Casimir bounds for Fe₂Cr₂ as a centred triangle

Sites 1, 4 are Fe³⁺ (s = 5/2); sites 2, 3 are Cr³⁺ (s = 3/2). H = Σ J Sᵢ·Sⱼ over 6 bonds (model values, cm⁻¹):
J = 40 on 1–4
J = 12 on 2–4, 3–4
J = 10 on 2–3
J = −4 on 1–2, 1–3
Bound E₀, the lowest of its 576 energies, by splitting H into solvable pieces.

Bounds are rounded outwards (lower ones down, upper ones up). Gaps, the slack and its shares come from the printed numbers.

If H is a sum of pieces, E₀ is at least the sum of their lowest eigenvalues. S(A) sums the spins on the sites A, so S(A)² = Σ s(s+1) + 2Σ Sᵢ·Sⱼ. Two such spins of sizes a and b, coupled to c (written a ⊗ b → c), have S(A)·S(B) = [c(c+1) − a(a+1) − b(b+1)]/2. Images are under (2 3).

Minimizing each bond, E₀ ≥ −2×4×(3/2)×(5/2) − 40×(5/2)×(5/2 + 1) − 10×(3/2)×(3/2 + 1) − 2×12×(3/2)×(5/2 + 1) = −543.5. That would need S₄·S(1,2,3) = −8.75 − 2×5.25 = −19.25, below its minimum −16.25.

A star is a site with some of its neighbours. A linear program shares the couplings among stars:
  12 S₄·S(1,2) ≥ −12×(5/2)×(4 + 1) = −150; likewise S₄·S(1,3)
  −4 S₁·S₂ ≥ −4×(5/2)×(3/2) = −15; likewise S₁·S₃
  16 S₁·S₄ ≥ −16×(5/2)×(5/2 + 1) = −140
  10 S₂·S₃ ≥ −10×(3/2)×(3/2 + 1) = −37.5
Pairs in several pieces get their full J: 16 + 2×12 = 40 on 1–4 (and pairs equivalent by symmetry). So E₀ ≥ −2×150 − 2×15 − 140 − 37.5 = −507.5. No weights do better: ⟨Sᵢ·Sⱼ⟩ = 3.75 on 1–2, 1–3; −8.75 on 1–4; −3.75 on 2–3, 2–4, 3–4 obeys all such inequalities at this energy. But it makes S(2,3,4)² = 16.25 + 2×(−3×3.75) = −6.25, below its minimum 0.75.

Adding triangles and tetrahedra:
  2 S₄·S(1,2,3) ≥ −2×(5/2)×(11/2 + 1) = −32.5
  5 S(2,3,4)² ≥ 5×(1/2)×(3/2) = 3.75
  −4 S₁·S₂ ≥ −4×(5/2)×(3/2) = −15; likewise S₁·S₃
  38 S₁·S₄ ≥ −38×(5/2)×(5/2 + 1) = −332.5
Pairs in several pieces get their full J: 38 + 2 = 40 on 1–4; 10 + 2 = 12 on 2–4 (and pairs equivalent by symmetry). Subtract the squares' s(s+1) terms, 5×8.75 + 10×3.75 = 81.25. So E₀ ≥ −32.5 + 3.75 − 2×15 − 332.5 − 81.25 = −472.5. Bicliques such as S(1,2)·S(3,4) gain nothing.

S(A)², S(B)² and S(A)·S(B) commute, so mixed pieces are solvable too, bonded or not:
  12 S₄·S(1,2,3) + 2 S(1,2,3)² is least at 5/2 ⊗ 11/2 → 3: 12×(−16.25) + 2×35.75 = −123.5
  −8 S₁·S(2,3) + 3 S(2,3)² is least at 5/2 ⊗ 3 → 11/2: −8×7.5 + 3×12 = −24
  28 S₁·S₄ ≥ −28×(5/2)×(5/2 + 1) = −245
Pairs in several pieces get their full J: 4 − 8 = −4 on 1–2; 28 + 12 = 40 on 1–4; 6 + 4 = 10 on 2–3. Subtract the squares' s(s+1) terms, 2×8.75 + 10×3.75 = 55. So E₀ ≥ −123.5 − 24 − 245 − 55 = −447.5.

Any state's mean energy bounds E₀ from above. A collinear state with 4 down frustrates 2–3 and gives −250 − 2×45 − 2×15 + 22.5 = −347.5. In a coupled state Sᵢ acts as gᵢS(A) (projection theorem), with g = 1 at first. Joining A to B adds the energy K times the product S(A)·S(B), where K = Σ J gᵢgⱼ over the bonds between them:
  Align S(1,2,3) to 11/2: g = 3/11 for s = 3/2 and 5/11 for s = 5/2, inner bonds −2×4×3.75 + 10×2.25 = −7.5.
  S(1,2,3) with S₄, 11/2 ⊗ 5/2 → 3: product (12 − 35.75 − 8.75)/2 = −16.25, K = 40×(5/11) + 2×12×(3/11) = 272/11, energy −4420/11.
So E₀ ≤ −7.5 − 4420/11 = −9005/22, with S = 3.

method | certified E₀ | relative gap to −420.64
6 bonds | ≥ −543.50 | 29%
+ 16 stars | ≥ −507.50 | 21%
+ 5 triangles and tetrahedra | ≥ −472.50 | 12%
+ 3 bicliques | ≥ −472.50 | 12%
3 pieces as above | ≥ −447.50 | 6.4%
SDP, ⟨O†O⟩ ≥ 0 for O linear in the spins (4 moments, <0.1 s) | ≥ −495.81 | 18%
SDP, O quadratic (17 moments, <0.1 s) | ≥ −421.36 | 0.17%
collinear | ≤ −347.50 | 17%
coupled | ≤ −409.31 | 2.7%
diagonalization (blocks ≤ 15, <0.1 s) | −420.65 to −420.64 | 0

Uncertified ⟨Sᵢ·Sⱼ⟩, averaged over images, in the ground state (coupled state in brackets): 3.53 (3.75) on 1–2, −8.04 (−7.39) on 1–4, 2.25 (2.25) on 2–3, −3.89 (−4.43) on 2–4. The last split's slack, −420.64 + 447.5 = 26.86, divides among its pieces by how far their means in that state (from unrounded correlations) exceed their minima:
piece | mean | minimum | share with images
28 S₁·S₄ | −225 | −245 | 74%
12 S₄·S(1,2,3) + 2 S(1,2,3)² | −120.1 | −123.5 | 13%
−8 S₁·S(2,3) + 3 S(2,3)² | −20.6 | −24 | 13%

Diagonalization finds S = 3 for the ground state. It puts other total spins, led by 2, above −416.01, so at least 4.63 cm⁻¹ higher.